Stability against breakup of charges (+2, +2, −1, −1, −1) of masses (∞, 3, 1, 1, 1) in a plane

Five point charges move in a continuous plane, with H = Σ pᵢ²/2mᵢ + Σᵢ<ⱼ qᵢqⱼ/rᵢⱼ and ħ = 1. Particles 1 to 5 have charges +2, +2, −1, −1, −1 and masses ∞, 3, 1, 1, 1. E is the bottom of the spectrum. No exclusion principle is imposed, as if identical particles were bosons or all had different internal states. Labels such as 13 name groups of particles. Is there a bound state, and by how much?

All bounds are rounded outwards (lower ones down, upper ones up), with T and the required −V rounded up. Percentages come from the printed numbers and, except the first trial function's, are rounded down.

By the HVZ theorem the continuum starts at the lowest breakup into two fragments. A trial energy proves binding only against lower bounds on those. A fragment with no attraction counts as 0, and a pair with attraction −g/r and ν = 1/mᵢ + 1/mⱼ has −2g²/ν. Triples are bounded below by a verified local energy (Barta) or by their pairs, and quadruples by a splitting into triples. Upper bounds come from Gaussians or from their own breakups. Rounded outwards:
13, 14, 15: g = 2, ν = 1, energy −8
23, 24, 25: g = 2, ν = 4/3, energy −6
123, 124, 125: [−8.0132, −8.0000], not shown to be below its pair 13
134, 135, 145: [−11.9378, −11.8997], at least 48% below its pair 13
234, 235, 245: [−8.9317, −8.9021], at least 48% below its pair 23
1234, 1235, 1245: [−16.1752, −14.0255]
1345: [−13.5191, −12.9360]
2345: [−10.1444, −9.6353]

The breakups, up to symmetry, are:
fragments | their charges | energy
134 + 25 | 0, +1 | [−17.9378, −17.8997]
234 + 15 | 0, +1 | [−16.9317, −16.9021]
1234 + 5 | +2, −1 | [−16.1752, −14.0255]
1345 + 2 | −1, +2 | [−13.5191, −12.9360]
2345 + 1 | −1, +2 | [−10.1444, −9.6353]
123 + 45 | +3, −2 | [−8.0132, −8.0000]
345 + 12 | −3, +4 | 0
The lowest is 134 + 25.

A first trial function is exp(−Σ aᵢⱼrᵢⱼ²), with a₁₃ = a₁₄ = a₁₅ = 3.0, a₂₃ = a₂₄ = a₂₅ = 0.60 and the rest zero. Its kinetic energy is Σaν ≈ (3 × 3.0 × 1 + 3 × 0.60 × 4/3) ≈ 11.40. Each ⟨1/r⟩ is √(2π/Ω), where Ω is the pair's resistance in a network of conductances aᵢⱼ: Ω₁₂ = 0.6667, Ω₁₃ = Ω₁₄ = Ω₁₅ = 0.2963, Ω₂₃ = Ω₂₄ = Ω₂₅ = 0.7407, Ω₃₄ = Ω₃₅ = Ω₄₅ = 0.5556. The potential energy is 4 × 3.070 − 6 × 4.605 − 6 × 2.913 + 3 × 3.363 ≈ −22.74. The total, about −11.34, is 37% short of −17.9378.

Sums of such Gaussians, symmetrized and with every aᵢⱼ locally optimized as a random search adds terms, under a growing cap on their widths, give in ball arithmetic the upper bounds U. Margins are relative, and rounded down.
Gaussians | U | margin below −17.9378 | below −17.8997 (no proof) | seconds
1 | −15.17 | −15.5% | −15.3% | 0.02
4 | −19.54 | 8.93% | 9.16% | 0.2
12 | −20.68 | 15.2% | 15.5% | 0.8
35 | −20.9227 | 16.6% | 16.8% | 2.3
100 | −20.9698 | 16.9% | 17.1% | 8.0
300 | −20.9757 | 16.9% | 17.1% | 53

U first passes −17.9378 with four Gaussians. The system is bound, by at least 3.03. A separate splitting of H into triples gives E ≥ −27.885, so the binding energy is at most 9.99.

In the last trial state (⟨1/r⟩ is rounded so as to raise the energy, and ⟨r⟩ is uncertified):
pairs | qᵢqⱼ | ⟨1/r⟩ | ⟨r⟩ | ⟨r⟩ of the pair alone
12 | +4 | 2.7937 | 0.441 | –
13, 14, 15 | −2 | 5.9409 | 0.343 | 0.250
23, 24, 25 | −2 | 4.6195 | 0.411 | 0.333
34, 35, 45 | +1 | 3.4123 | 0.479 | –
Its potential energy is thus V ≤ −41.950, and its kinetic energy is found to be T ≤ 8.1288/m₂ + 6.0888/m₃ + 6.0888/m₄ + 6.0888/m₅. For other masses the same state, best dilated, gives E ≤ −V²/(4T). That proves binding if it's below each breakup whose fragments don't have opposite charges, since a 1/r tail binds any that do. For a fragment of three or more, lighter particles keep the lower bound, and ones f times as heavy at worst multiply it by f. For example:
change | T | E ≤ | those breakups ≥ | verdict
m₂ × 0.5 | 23.686 | −18.574 | −16.932 (13 + 245) | bound
m₂ × 0.9 | 21.278 | −20.676 | −17.776 (134 + 25) | bound
m₂ × 1.1 | 20.730 | −21.222 | −18.078 (134 + 25) | bound
m₂ × 2 | 19.622 | −22.421 | −25.864 (13 + 245) | undecided
m₃ × 0.5 | 27.065 | −16.255 | −17.938 (134 + 25) | undecided
m₃ × 0.9 | 21.653 | −20.318 | −17.938 (134 + 25) | bound
m₃ × 1.1 | 20.423 | −21.541 | −19.132 (134 + 25) | bound
m₃ × 2 | 17.932 | −24.534 | −29.876 (134 + 25) | undecided
m₃, m₄ and m₅ × 0.5 | 39.243 | −11.210 | −15.367 (134 + 25) | undecided
m₃, m₄ and m₅ × 0.9 | 23.006 | −19.123 | −17.477 (134 + 25) | bound
m₃, m₄ and m₅ × 1.1 | 19.316 | −22.776 | −19.571 (134 + 25) | bound
m₃, m₄ and m₅ × 2 | 11.843 | −37.148 | −33.864 (13 + 245) | bound
At the original masses it's enough that −V ≥ 38.796 > √(4 × 20.976 × 17.9378). The repulsions add up to at most 21.42 and can only raise thresholds, so they could all be 14% stronger.